Three strictly correlated electrons in a dot of 15 squares

In the continuous plane, the density ρ is constant on unit squares, listed with their lowest corners: A (2,0) 0.1, B (2,1) 0.1, C (0,2) 0.1, D (1,2) 0.2, E (2,2) 0.5, F (3,2) 0.2, G (4,2) 0.1, H (0,3) 0.1, J (1,3) 0.1, K (2,3) 0.2, L (3,3) 0.2, M (4,3) 0.2, P (2,4) 0.2, Q (3,4) 0.5, R (4,4) 0.2. Pairs at distance d repel with w = 1/d. V is the least mean repulsion of any plan, a joint distribution of the 3 positions with density ρ.

Bounds on V are rounded outwards (lower ones down, upper ones up). Gaps come from the printed numbers.

With ∫rρ = (8.7, 9.8) and ∫r²ρ = 64.40, the mean d² of a pair is at most (64.40 − 171.73/3) ≈ 7.16, which would need a fixed centre of mass. As w is falling and convex in d², V ≥ 1.121.

A plan on cell centres becomes a continuous one, with the same distances, when all particles slide together across their cells. This one gives V ≤ 1.359:
probability | cells | d² | repulsion, rounded
0.1 | AKQ | 9, 17, 2 | 0.3333 + 0.2425 + 0.7071 = 1.2829
0.1 | BKR | 4, 13, 5 | 0.5000 + 0.2774 + 0.4472 = 1.2246
0.1 | CEQ | 4, 13, 5 | 0.5000 + 0.2774 + 0.4472 = 1.2246
0.1 | DFQ | 4, 8, 4 | 0.5000 + 0.3536 + 0.5000 = 1.3536
0.1 | DLR | 5, 13, 2 | 0.4472 + 0.2774 + 0.7071 = 1.4317
0.1 | EGQ | 4, 5, 5 | 0.5000 + 0.4472 + 0.4472 = 1.3944
0.1 | EHL | 5, 2, 9 | 0.4472 + 0.7071 + 0.3333 = 1.4876
0.2 | EMP | 5, 4, 5 | 0.4472 + 0.5000 + 0.4472 = 1.3944
0.1 | FJQ | 5, 4, 5 | 0.4472 + 0.5000 + 0.4472 = 1.3944

For a lower bound, take any plan and round each coordinate up or down at random, independently and without bias, to a mesh of spacing h. That adds a variance of h²/6 on average, so if w″ ≤ κ the repulsion rises by at most κh²/6 for each pair and axis, or κh² in all. Lowering 1/d to (3c² − d²)/(2c³) for d < c makes κ = 2/c³. Whatever the plan, each cell's weight goes equally to its corners, giving node occupations m. So for any potential u on the nodes, the rounded plan costs at least the mesh bound, Σmu + min(repulsion − Σu), minimized over all their configurations. For h = 1 and c = 2.5, with an optimal u rounded:
y = 0, x = 2, 3: m = 0.025, 0.025; u = 0, 0.015
y = 1, x = 2, 3: m = 0.05, 0.05; u = 0.147, 0.169
y = 2, x = 0, 1, 2, 3, 4, 5: m = 0.025, 0.075, 0.2, 0.2, 0.075, 0.025; u = 0.021, 0.186, 0.348, 0.395, 0.313, 0.164
y = 3, x = 0, 1, 2, 3, 4, 5: m = 0.05, 0.125, 0.25, 0.275, 0.175, 0.075; u = 0.057, 0.269, 0.466, 0.551, 0.444, 0.234
y = 4, x = 0, 1, 2, 3, 4, 5: m = 0.025, 0.05, 0.125, 0.275, 0.275, 0.1; u = 0.047, 0.228, 0.431, 0.509, 0.437, 0.234
y = 5, x = 2, 3, 4, 5: m = 0.05, 0.175, 0.175, 0.05; u = 0.268, 0.337, 0.278, 0.115
Rounded down, Σmu is 1.0833 and the minimum is 0.0664, with particles at (2, 3), (2, 3) and (5, 4).

Finer meshes, with upper bounds from sliding plans across cells of side h (the best of which stands for V in gap/V), give
h | nodes | c | mesh bound | κh², rounded up | V ≥ | V ≤ | gap/V | time
1 | 26 | 2.5 | 1.149 | 0.128 | 1.021 | 1.359 | 27% | 0.03 s
1/2 | 81 | 2.2 | 1.215 | 0.047 | 1.168 | 1.283 | 9.1% | 0.1 s
1/3 | 166 | 2.1 | 1.232 | 0.024 | 1.208 | 1.273 | 5.1% | 0.7 s
1/4 | 281 | 2 | 1.244 | 0.016 | 1.228 | 1.269 | 3.2% | 3 s

Averages over the finest plan (uncertified):
one electron in | the others' centre | nearest neighbour
A, around (2.5, 0.5) | (3.1, 3.7) | 2.8
B, around (2.5, 1.5) | (3.4, 3.9) | 2.2
C, around (0.5, 2.5) | (3.4, 3.7) | 2.5
D, around (1.5, 2.5) | (3.6, 3.8) | 2.2
E, around (2.5, 2.5) | (3.1, 3.7) | 2.0
F, around (3.5, 2.5) | (2.4, 3.8) | 2.0
G, around (4.5, 2.5) | (2.7, 3.6) | 2.2
H, around (0.5, 3.5) | (3.2, 3.3) | 2.6
J, around (1.5, 3.5) | (3.4, 3.1) | 2.1
K, around (2.5, 3.5) | (3.4, 2.8) | 2.0
L, around (3.5, 3.5) | (2.5, 3.1) | 1.9
M, around (4.5, 3.5) | (2.5, 3.3) | 2.2
P, around (2.5, 4.5) | (3.4, 2.9) | 2.1
Q, around (3.5, 4.5) | (2.4, 2.7) | 2.0
R, around (4.5, 4.5) | (2.4, 2.7) | 2.1